An electron in a nanocrystal of cubic symmetry with 14 facets

In nm, the crystal is cut out by x ≤ 2 and x + y + z ≤ 5, with their images under every permutation and sign change of x, y and z. Bound the lowest eigenvalue λ of the continuum −∇² with hard walls, and the confinement energy 38.1λ/m meV for an effective mass of m = 0.04 electron masses.

Bounds are rounded outwards (lower ones down, upper ones up). Gaps, percentages and energies in meV come from the printed bounds.

facet | copies | corners | area | distance from (0, 0, 0) | copies×area/distance
x = 2 | 6 | (2, −2, −1), (2, −1, −2), (2, 1, −2), (2, 2, −1), (2, 2, 1), (2, 1, 2), (2, −1, 2), (2, −2, 1) | 14 | 2 | 42
x + y + z = 5 | 8 | (2, 2, 1), (1, 2, 2), (2, 1, 2) | √3/2 | 5√3/3 | 12/5

The volume is 56 + 20/3 = 188/3, and a ball of that volume has a lower level (Faber–Krahn), so λ ≥ 1.625. A trial state that is constant on scaled copies of the surface gives λ ≤ π²Σ(area/distance)/(3×volume) ≈ π²×44.400/(3×62.667), at most 2.331.

The section at height z or −z has the area S = 16 for 0 ≤ z ≤ 1 and 14 + 4z − 2z² for 1 ≤ z ≤ 2. By Faber–Krahn in the plane it costs at least V = (2.4048255…)²π/S, so the lowest level of −f″ + Vf is a lower bound. With each slab's least V, integrate −f″ + Vf = 1.74f downwards from f(2) = 0:

down to z | largest S | V ≥ | −f′/f
1.9 | 14.38 | 1.26 | 9.98
1.8 | 14.72 | 1.23 | 4.97
1.7 | 15.02 | 1.20 | 3.28
1.6 | 15.28 | 1.18 | 2.43
1.5 | 15.50 | 1.17 | 1.91
1.4 | 15.68 | 1.15 | 1.55
1.3 | 15.82 | 1.14 | 1.29
1.2 | 15.92 | 1.14 | 1.09
1.1 | 15.98 | 1.13 | 0.927
1 | 16.00 | 1.13 | 0.792
0.9 | 16.00 | 1.13 | 0.677
0.8 | 16.00 | 1.13 | 0.577
0.7 | 16.00 | 1.13 | 0.488
0.6 | 16.00 | 1.13 | 0.407
0.5 | 16.00 | 1.13 | 0.332
0.4 | 16.00 | 1.13 | 0.262
0.3 | 16.00 | 1.13 | 0.196
0.2 | 16.00 | 1.13 | 0.132
0.1 | 16.00 | 1.13 | 0.070
0 | 16.00 | 1.13 | 0.0090

With no node and f still growing at the middle, λ ≥ 1.74. Among states even under x → −x, y → −y and z → −z, Liu's Crouzeix–Raviart bound (9448 faces) puts the first two levels above 1.75 and 5.66. Given the second, Lehmann–Goerisch turns each Ritz upper bound into a lower one, here with polynomials on 58 tetrahedra:

degree | functions | lower | upper | gap/upper | time
2 | 76 | 1.845 | 1.865 | 1.1% | 20 ms
3 | 256 | 1.85119 | 1.85173 | 0.029% | 40 ms
4 | 608 | 1.851353 | 1.851420 | 0.0036% | 0.1 s
6 | 2060 | 1.8513770 | 1.8513836 | 0.00036% | 0.6 s

With 1.8513770 ≤ λ ≤ 1.8513836, the energy is 1763.43 to 1763.45 meV, of which Faber–Krahn proves 88% and the slices 94%. The lowest level that is odd under x → −x lies in [3.70376, 3.70427], by the same method, so it is 1764.3 to 1764.9 meV higher.